Which operators carry a lower bound: 4 electrons in 4 orbitals of formaldonitrone with its C–H5 bond stretched to 1.65 Å

Formaldonitrone (CH₃NO, SMILES C=[NH+][O-]), with its C–H5 bond stretched from 1.07 to 1.65 Å. Bond lengths in Å: C–N 1.29; N–O 1.24. We keep 4 electrons in 4 localized RHF/6-31G* orbitals, and freeze the other 20. Filled in the mean field: 1 = σ(C–H5), 2 = π(C–N). Empty: 3 = π*(C–N–O), 4 = σ*(C–H5).

Let a_p and b_p remove an up and a down electron from orbital p, and E_pq = a_p†a_q + b_p†b_q. Then H = Σ h_pq E_pq + ½ Σ (pq|rs) (E_pq E_rs − δ_qr E_ps) is defined by these rounded integrals, with h_pq = h_qp and (pq|rs) = (qp|rs) = (rs|pq). Any others are set to zero. That can drop small repulsion integrals, apart from their mean field, which we add to h. With that and the rounding, this H is only a model of the active space. Energies are in millihartree.
h11 = −1724, h22 = −1692, h33 = −1293, h44 = −1358, h14 = −187, h23 = −77
(11|11) = 537, (11|22) = 329, (11|33) = 332, (11|44) = 531, (22|22) = 516, (22|33) = 487, (22|44) = 339, (33|33) = 495, (33|44) = 344, (44|44) = 563
(12|12) = 12, (13|13) = 17, (14|14) = 165, (23|23) = 141, (24|24) = 10, (34|34) = 15
(11|14) = 11, (11|23) = 70, (22|14) = 93, (22|23) = −49, (33|14) = 98, (33|23) = −36, (44|14) = −4, (44|23) = 72
(12|13) = 14, (12|24) = 10, (12|34) = 12, (13|24) = 11, (13|34) = 15, (14|23) = 34, (24|34) = 11

E₀ is the lowest energy of this finite-basis H for 4 electrons with total spin 0. ⟨H⟩ is linear in the moments γ_pq = ⟨E_pq⟩ and Γ(pq|rs) = ⟨E_pq E_rs⟩ − δ_qr γ_ps, the spin-free one- and two-electron reduced density matrices (RDMs). As H is real, we can take the state to be real, with γ_pq = γ_qp and Γ(pq|rs) = Γ(rs|pq) = Γ(qp|sr). Minimizing ⟨H⟩ over all values of the moments that meet a chosen set of necessary conditions is a semidefinite program, and gives a lower bound (the variational 2-RDM method, or bootstrap).

Our operators are the excitations E_pq, the triplet excitations M_pq = √6 b_p†a_q, the singlet pairs S_pq = b_q a_p + b_p a_q, the triplet pairs T_pq = √6 a_q a_p, the hole pairs S† and T†, and c_p = √2 a_p and c†. The square roots only clear fractions. Averaging a state over all directions of its spin leaves γ and Γ unchanged, so we always do so, for trial states too. Then γ and Γ determine the averages of our operators' products. Normal ordering gives
⟨E_pq†E_rs⟩ = δ_pr γ_qs + Γ(qp|rs)
⟨M_pq†M_rs⟩ = 3δ_pr γ_qs − Γ(qp|rs) − 2Γ(qs|rp)
⟨S_pq†S_rs⟩ = Γ(pr|qs) + Γ(ps|qr)
⟨T_pq†T_rs⟩ = Γ(pr|qs) − Γ(ps|qr)
For holes, add 2δ_pq w_rs + 2δ_rs w_pq − δ_ps w_rq − δ_rq w_ps to each Γ(pq|rs), where w = δ − γ.

The N-representability conditions that we impose are:
- Sum rules, two for the number of electrons and one for the total spin: R = Σ γ_pp − 4, R_pq = Σ_r Γ(pq|rr) − 3γ_pq and V_pq = Σ_r Γ(pr|rq) are zero.
- Box bounds: 0 ≤ γ_pp ≤ 2, 0 ≤ Γ(pp|qq) ≤ 4, and any other γ is within ±1 and Γ within ±2.
- ⟨A†A⟩ ≥ 0 for each single operator A above.
- The square O†O has ⟨O†O⟩ ≥ 0 for every real combination O of the operators in a chosen basis, so that their moment matrix ⟨A†B⟩ is positive semidefinite. It has a block for each type of operator, and the constant 1 counts as type E. Complete blocks give the P (S, T), Q (S†, T†) and G (E, M) conditions.

This H is small enough to diagonalize, so we do that first. To make a trial state, we take the main kets of the exact lowest state, and optimize and round their amplitudes. This trial state, which we don't normalize, gives an upper bound. In its kets, pq creates the singlet pair a_p†b_q† + a_q†b_p†, and pp creates a_p†b_p†.
ψ = 100|11 22⟩ − 20|22 44⟩ − 17|11 33⟩ + 4|33 44⟩ + 3|12 34⟩
Its energy is U ≈ −4546.737, and its correlation energy, counted from its first ket, is 60. The orbitals hold 1.92, 1.94, 0.06 and 0.08 electrons. By the gap we mean U minus the lower bound, and by a gain or loss a rise or fall of the lower bound. We also use E₀ to judge our progress and decide when to stop.

We start with all 73 operators in the basis. The bound is then −4549.107, and the gap is 2.370. Adding the T1 and T2 conditions as well, ⟨O†O + OO†⟩ ≥ 0 for every cubic O, would leave 0.323. The question is which of our operators the bound needs, if we let the gap grow to a limit of about 9.5. Choices are made before rounding, and ties or very near ties are broken arbitrarily. Gains, losses and computed bounds follow from the rounded gaps, so a very small gain or loss shows as zero. Moments, matrix entries, weights and other diagnostics are each rounded from unrounded values, so they can disagree in the last digits, or show as zero when small. Numbers are computed in floating point unless they are called proved. Proved bounds are rounded outwards, and the windows between them come from the printed numbers, as do percentages. By the minimizer we mean the optimal moments, taken near their analytic centre if they aren't unique.

Leaving aside the smallest blocks:
block | operators | gap without it | gap with no other block
E | 17 | 44.6 | 42.7
M | 16 | 6.45 | 103.9
S | 10 | 3.60 | 299.0
S† | 10 | 3.42 | 305
T | 6 | 2.370 | 3160
T† | 6 | 2.370 | 3160

The dual solution is a certificate: it writes ⟨H⟩ as the bound plus nonnegative terms, such as weighted squares. A term's slack is its value in ψ, so the slacks add up to the gap and show where the bound, or ψ, falls short. In a tight certificate, an operator's square can therefore have a large weight only if the operator nearly annihilates ψ. A certificate's split into squares isn't unique, so squares that we quote in different places can come from different splits.

These are some of the certificate's main squares:
weight | operator | slack
227 | E23 + 0.51 E44 + 0.5 E11 − 1.01 + … | 0.14
172 | E14 − 0.63 E44 − 0.62 E11 + 1.25 + … | 0.10
82 | E11 + E44 − 2 | 0
61 | M14 − 0.2 M41 + 0.09 M11 + 0.06 M44 + … | 0.09
36 | M23 − 0.18 M32 − 0.1 M11 + 0.09 M33 + … | 0.07
21 | S33 + 0.44 S23 + 0.33 S44 + 0.17 S22 + … | 0.11
20 | S11† + 0.58 S14† + 0.32 S22† + 0.29 S23† + … | 0.15
9.2 | E43 − 0.98 E21 − 0.89 E34 + 0.87 E12 + … | 0.92
The sum E11 + E44 counts the electrons in σ(C–H5) and σ*(C–H5) together, and that number fluctuates much less than its parts: its variance is 0 in ψ, against 0.15 for E44 alone.
Since E14 takes an electron from the nearly empty σ*(C–H5), it nearly annihilates ψ, and its square averages to only 0.079 there.
The sum E11 + E44 counts the electrons in σ(C–H5) and σ*(C–H5) together, and that number fluctuates much less than its parts: its variance is 0 in ψ, against 0.15 for E11 alone.

We first remove the whole of blocks T, c and c†, which leaves a gap of 2.370. We then try removing each operator in turn, and drop E13, E22, E24, E31, E42, M11, M12, M13, M21, M22, M24, M31, M34, M42, M43, S13, S24, S12†, S13†, S24†, S34†, T12†, T13†, T24† and T34†, which add little. That leaves a gap of 2.377. From here we remove one operator at a time. Removing an operator is like adding an infinite ε to its diagonal entry in the moment matrix. As ε grows, the bound falls at the rate Z, the operator's diagonal entry in the certificate's Gram matrix. But Z shrinks as other operators take over, at first over the range r = −Z/(dZ/dε). So Zr is a rough guide to the loss. It is usually too low, and far too low if the others can't take over fully. One extra solve gives Z and r for every operator, from the interior-point solver's Hessian on the central path at a barrier weight of gap/200. The first time, we try every removal by solving again. After that we try the four with the least Zr, five at random, and those that lost least when last tried. We take the one that loses least, and the tables show it with a random sample of the others that we tried.

With 34 operators left, the gap is 2.377. We try 34 removals, and show 8.
operator | Z | r | Zr | loss
E44 | 205 | 0.018 | 3.7 | 1.24
M41 | 2.3 | 0.35 | 0.81 | 2.14
M44 | 13 | 0.018 | 0.23 | 12.48
S33 | 29 | 0.0066 | 0.19 | 2.65
S34 | 31 | 0.032 | 1.0 | 0.549
S22† | 7.1 | 0.0054 | 0.038 | 1.33
S44† | 0.51 | 0.10 | 0.051 | 0.522
T14† | 11 | 0.0031 | 0.034 | 0.92
We remove S44†, which puts a singlet pair into σ*(C–H5).
The new minimizer has Γ(24|24) = −0.06 (0.00 in ψ; coefficient 10 in ⟨H⟩, counting every term with this moment) and Γ(13|13) = −0.06 (0.00 in ψ; coefficient 17 in ⟨H⟩). For A = S11†, B = S22†, C = S33† and D = S44†,
⟨A†A⟩ = 4 − 4γ11 + 2Γ(11|11) = 0.162
⟨A†B⟩ = 2Γ(12|12) = −0.007, ⟨B†B⟩ = 4 − 4γ22 + 2Γ(22|22) = 0.130
⟨A†C⟩ = 2Γ(13|13) = −0.12, ⟨B†C⟩ = 2Γ(23|23) = −0.69, ⟨C†C⟩ = 4 − 4γ33 + 2Γ(33|33) = 3.87
⟨A†D⟩ = 2Γ(14|14) = −0.78, ⟨B†D⟩ = 2Γ(24|24) = −0.13, ⟨C†D⟩ = 2Γ(34|34) = 0.05, ⟨D†D⟩ = 4 − 4γ44 + 2Γ(44|44) = 3.84
So O = A + B + 0.2C + 0.2D has ⟨O†O⟩ = −0.10, against 0.003 in ψ.

With 33 operators left, the gap is 2.899. We try 13 removals, and show 7.
operator | Z | r | Zr | loss
E12 | 6.7 | 0.026 | 0.17 | 0.34
E33 | 0.17 | 0.13 | 0.022 | 10.00
E34 | 11 | 0.036 | 0.40 | 0.63
M23 | 34 | 0.013 | 0.44 | 0.46
S12 | 0.24 | 1.0 | 0.24 | 0.55
S22 | 1.2 | 0.39 | 0.47 | 20.74
S34 | 35 | 0.034 | 1.2 | 0.55
We remove E12, which moves an electron from π(C–N) to σ(C–H5).
The new minimizer has Γ(34|34) = 0.028 (0.000 in ψ; coefficient 15 in ⟨H⟩) and Γ(12|34) = −0.054 (−0.041 in ψ; coefficient 24 in ⟨H⟩). For A = E43, B = E34, C = E21 and D = E12,
⟨A†A⟩ = γ33 + Γ(34|43) = 0.054
⟨A†B⟩ = Γ(34|34) = 0.028, ⟨B†B⟩ = γ44 + Γ(34|43) = 0.069
⟨A†C⟩ = Γ(12|43) = 0.000, ⟨B†C⟩ = Γ(12|34) = −0.054, ⟨C†C⟩ = γ11 + Γ(12|21) = 0.054
⟨A†D⟩ = Γ(12|34) = −0.054, ⟨B†D⟩ = Γ(12|43) = 0.000, ⟨C†D⟩ = Γ(12|12) = 0.001, ⟨D†D⟩ = γ22 + Γ(12|21) = 0.069
So O = A − 0.9B − 0.8C + 0.7D has ⟨O†O⟩ = −0.027, against 0.087 in ψ.

With 32 operators left, the gap is 3.24. We try 12 removals, and show 6.
operator | Z | r | Zr | loss
E14 | 190 | 0.017 | 3.2 | 27.8
E32 | 5.5 | 0.46 | 2.5 | 13.63
M23 | 38 | 0.012 | 0.46 | 0.44
S12 | 0.27 | 1.1 | 0.30 | 0.68
S14† | 13 | 0.0038 | 0.049 | 0.48
T23† | 9.1 | 0.0035 | 0.032 | 0.35
We remove T23†, which puts a triplet pair into π(C–N) and π*(C–N–O).
The new minimizer has Γ(13|42) = 0.031 (0.000 in ψ; coefficient 22 in ⟨H⟩) and Γ(12|43) = −0.030 (0.000 in ψ; coefficient 24 in ⟨H⟩). For A = T14† and B = T23†,
⟨A†A⟩ = 6 − 3γ11 − 3γ44 + Γ(11|44) − Γ(14|41) = 0
⟨A†B⟩ = Γ(12|43) − Γ(13|42) = −0.061, ⟨B†B⟩ = 6 − 3γ22 − 3γ33 + Γ(22|33) − Γ(23|32) = 0
So O = A + B has ⟨O†O⟩ = −0.12, against 0.010 in ψ.

Next we remove T14†, which leaves a gap of 3.59.

With 30 operators left, the gap is 3.59. We try 12 removals, and show 7.
operator | Z | r | Zr | loss
1 | 734 | 0.0027 | 2.0 | 5.78
E32 | 5.2 | 0.45 | 2.3 | 13.47
E44 | 186 | 0.011 | 2.0 | 5.07
M23 | 31 | 0.010 | 0.31 | 0.44
S12 | 0.31 | 1.1 | 0.34 | 0.76
S23 | 6.5 | 0.0042 | 0.027 | 44.0
S14† | 11 | 0.0040 | 0.044 | 0.40
We remove S14†, which puts a singlet pair into σ(C–H5) and σ*(C–H5). That makes M14 matter more: its loss rises from 1.29 to 3.74.
The new minimizer has Γ(12|42) = −0.052 (0.00 in ψ; coefficient 20 in ⟨H⟩), γ11 = 1.918, γ22 = 1.934, γ44 = 0.082, Γ(11|44) = 0.002, Γ(14|41) = 0.002 and Γ(22|22) = 1.933. For O = S14† + 0.6 S22†,
⟨O†O⟩ = [2 − γ11 − γ44 + Γ(11|44) + Γ(14|41)] + 0.36[4 − 4γ22 + 2Γ(22|22)] + 2.4Γ(12|42) = 0.004 + 0.047 − 0.125 = −0.074, against 0.043 in ψ.

With 29 operators left, the gap is 3.99. We try 13 removals, and show 9.
operator | Z | r | Zr | loss
E23 | 144 | 0.019 | 2.7 | 23.19
E33 | 0.29 | 0.11 | 0.032 | 10.01
E34 | 13 | 0.059 | 0.77 | 0.82
E43 | 0.56 | 0.045 | 0.025 | 3.94
S12 | 0.28 | 1.0 | 0.28 | 0.57
S23 | 5.7 | 0.0081 | 0.046 | 88.9
S33 | 58 | 0.025 | 1.5 | 66.2
S22† | 18 | 0.0056 | 0.10 | 12.75
S33† | 0.61 | 0.19 | 0.12 | 0.45
We remove S33†, which puts a singlet pair into π*(C–N–O).
The new minimizer has Γ(12|12) = −0.068 (0.00 in ψ; coefficient 12 in ⟨H⟩), γ11 = 1.918, γ22 = 1.933, γ33 = 0.07, Γ(11|11) = 1.92, Γ(13|13) = −0.09, Γ(22|22) = 1.931, Γ(23|23) = −0.34 and Γ(33|33) = 0.07. For O = S22† + 0.7 S11† + 0.2 S33†,
⟨O†O⟩ = [4 − 4γ22 + 2Γ(22|22)] + 0.49[4 − 4γ11 + 2Γ(11|11)] + 0.04[4 − 4γ33 + 2Γ(33|33)] + 2.8Γ(12|12) + 0.8Γ(23|23) + 0.56Γ(13|13) = 0.130 + 0.082 + 0.154 − 0.190 − 0.272 − 0.050 = −0.146, against 0.079 in ψ.

With 28 operators left, the gap is 4.44. We try 11 removals, and show 8.
operator | Z | r | Zr | loss
E33 | 0.53 | 0.10 | 0.053 | 10.02
E34 | 13 | 0.062 | 0.81 | 0.93
E43 | 0.61 | 0.045 | 0.027 | 3.95
S11 | 1.3 | 1.1 | 1.4 | 36.1
S12 | 0.27 | 1.1 | 0.30 | 0.63
S23 | 5.5 | 0.010 | 0.055 | 88.9
S11† | 2.5 | 0.35 | 0.88 | 12.86
S23† | 15 | 0.018 | 0.27 | 0.90
We remove S12, which takes a singlet pair from σ(C–H5) and π(C–N).
The new minimizer has Γ(14|23) = −0.11 (−0.06 in ψ; coefficient 68 in ⟨H⟩), Γ(13|24) = −0.10 (−0.06 in ψ; coefficient 22 in ⟨H⟩), Γ(33|44) = 0.002 (0.009 in ψ), Γ(11|22) = 3.70, Γ(12|21) = −1.85 and Γ(34|43) = −0.001. For O = S34 + 0.1 S12,
⟨O†O⟩ = [Γ(33|44) + Γ(34|43)] + 0.01[Γ(11|22) + Γ(12|21)] + 0.2[Γ(13|24) + Γ(14|23)] = 0.001 + 0.019 − 0.042 = −0.022, against 0.0051 in ψ.

Next we remove S34, which leaves a gap of 5.07.

With 26 operators left, the gap is 5.07. We try 10 removals, and show 6.
operator | Z | r | Zr | loss
E33 | 0.59 | 0.10 | 0.059 | 10.01
E34 | 14 | 0.051 | 0.71 | 0.52
M23 | 38 | 0.055 | 2.1 | 1.92
M33 | 30 | 0.0057 | 0.17 | 19.99
S11 | 1.3 | 1.5 | 2.0 | 35.9
S23† | 16 | 0.014 | 0.22 | 0.63
We remove E34, which moves an electron from σ*(C–H5) to π*(C–N–O).
The new minimizer has Γ(12|34) = −0.099 (−0.04 in ψ; coefficient 24 in ⟨H⟩), γ11 = 1.916, γ44 = 0.084, Γ(12|21) = −1.847 and Γ(34|43) = 0.000. For O = E21 + 0.9 E34,
⟨O†O⟩ = [γ11 + Γ(12|21)] + 0.81[γ44 + Γ(34|43)] + 1.8Γ(12|34) = 0.069 + 0.068 − 0.178 = −0.041, against 0.052 in ψ.

With 25 operators left, the gap is 5.59. We try 13 removals, and show 6.
operator | Z | r | Zr | loss
E43 | 1.3 | 0.093 | 0.12 | 3.87
M23 | 47 | 0.066 | 3.1 | 55.6
S14 | 78 | 0.023 | 1.8 | 145.6
S23 | 11 | 0.0048 | 0.053 | 89.6
S44 | 19 | 0.093 | 1.8 | 93.9
S23† | 19 | 0.0072 | 0.14 | 0.35
We remove S23†, which puts a singlet pair into π(C–N) and π*(C–N–O).
The new minimizer has Γ(12|13) = −0.063 (0.00 in ψ; coefficient 28 in ⟨H⟩), γ11 = 1.917, γ22 = 1.930, γ33 = 0.070, Γ(11|11) = 1.92, Γ(22|33) = 0.004 and Γ(23|32) = 0.004. For O = S23† + 0.6 S11†,
⟨O†O⟩ = [2 − γ22 − γ33 + Γ(22|33) + Γ(23|32)] + 0.36[4 − 4γ11 + 2Γ(11|11)] + 2.4Γ(12|13) = 0.008 + 0.062 − 0.151 = −0.081, against 0.057 in ψ.

Every removal that we try now would take the gap past our limit, so we stop. A check of all the removals shows that the cheapest, of E21, would raise it to 9.81. We end with these 24 operators, for which the bound is −4552.68 and the gap is 5.94:
Block E: all but E12, E13, E22, E24, E31, E34 and E42
Block M: M14, M23, M32, M33, M41, M44
Block S: all but S12, S13, S24 and S34
Block S†: S11†, S22†

Losses don't add. Two operators that can stand in for each other lose more together than the sum, and two that need each other lose less. We try a random 40 of the 163 pairs that share an orbital or a block. These are the three that lose most relative to the sum, the two that lose least, and three more at random:
A | B | without A | without B | without both
E11 | E21 | 222.5 | 3.87 | 226.1
E11 | M14 | 222.5 | 56.6 | 269.7
E11 | S11 | 222.5 | 91.0 | 634
E23 | E41 | 115.1 | 19.13 | 212.5
M32 | M41 | 13.49 | 14.17 | 50.6
S11 | S23 | 91.0 | 145.2 | 180.4
S11 | S44 | 91.0 | 94.3 | 181.8
S11† | S22† | 12.21 | 12.21 | 12.21

For comparison, a greedy search upwards from an empty basis picks these, with the gap after each: M11, M14, M23 and M44 → 1491; M41 → 1238; M32 → 1097; S11, S23, S33 and S44 → 689; S14 → 515; S22 → 340; E14, E23, E33 and E41 → 131.5; M22 → 86.6; E44 → 72.1; E32 → 60.0; S22† and S23† → 40.1; S33† → 27.85; S11† → 16.26; S44† → 11.33.

For a proof in whole numbers, we take the conditions that we chose, and leave out operators or split blocks wherever that loses little. We then search for whole numbers near their sum-of-squares certificate for 20⟨H⟩, by lattice reduction and simulated annealing, having found nothing good enough for 4⟨H⟩ or 10⟨H⟩. Each Gram matrix Z below is given by its lower triangle. It is positive semidefinite, since in Gaussian elimination every pivot is positive, and so Σ Z_AB ⟨A†B⟩ ≥ 0.

1: 19889
E44: −10012 5042
E11: −9887 4977 4915
E23: −5432 2753 2694 2924
E14: 3912 −1941 −1951 468 2500
E41: 389 −189 −195 301 527 126
E32: −659 337 326 547 269 92 116
E33: −200 102 99 124 34 16 24 8
Pivots: 19889, 2.0, 0.08, 862, 50, 0.29, 0.04, 1.0

E21: 30
E43: 20 14
Pivots: 30, 0.67

M14: 1722
M23: −145 1270
M44: 543 73 672
M33: −22 625 11 428
M41: −323 −38 −107 −28 64
M32: −72 −215 −43 −111 25 42
Pivots: 1722, 1258, 490, 116, 0.03, 0.04

S23: 1704
S14: 220 1308
S33: 1007 150 603
S44: 110 649 75 326
S11: 140 153 85 77 26
S22: 180 100 109 50 23 24
Pivots: 1704, 1280, 7.6, 4.0, 0.003, 0.03

S22†: 42
S11†: 37 33
Pivots: 42, 0.40

Single squares, with |O|² = O†O: 475|M11|²
Sum rules: −17717 R + 1181 R11 + 3720 R14 + 5399 R22 − 3240 R23 + 5261 R33 + 1381 R44 + 581 V11 + 400 V14 − 371 V22 + 560 V23 − 241 V33 + 571 V44
Subtract the averages of all these from 20⟨H⟩. For example, these coefficients of 20⟨H⟩ split as follows:
Γ(12|21): 240 = 30 (E) + 210 (sum rules)
Γ(12|34): 480 = 480 (M)
Γ(13|24): 440 = 440 (M)
Γ(13|31): 340 = 340 (sum rules)
Γ(14|14): 3300 = 1054 (E) + 1938 (M) + 308 (S)
Γ(14|23): 1360 = 1140 (E) + 220 (M)
Γ(14|32): 1360 = 1120 (E) + 240 (M)
Γ(14|41): 3300 = 2626 (E) − 1786 (M) + 1308 (S) + 1152 (sum rules)
Γ(23|23): 2820 = 1094 (E) + 1290 (M) + 436 (S)
Γ(24|42): 200 = 200 (sum rules)
The remainder is −91057 − 2γ11 + 368Γ(11|44) + 56Γ(33|44), which by the box bounds is at least −91061.
So E₀ ≥ −91061/20. The computed bound was −4552.68, so this shorter proof gives up 0.37.

With the trial state, we have proved −4553.05 ≤ E₀ ≤ −4546.73, a window of 6.32, or 11% of ψ's correlation energy. Our earlier diagonalization gave E₀ ≈ −4547.03, so the lower bound is off by 6.02 and the upper by 0.30.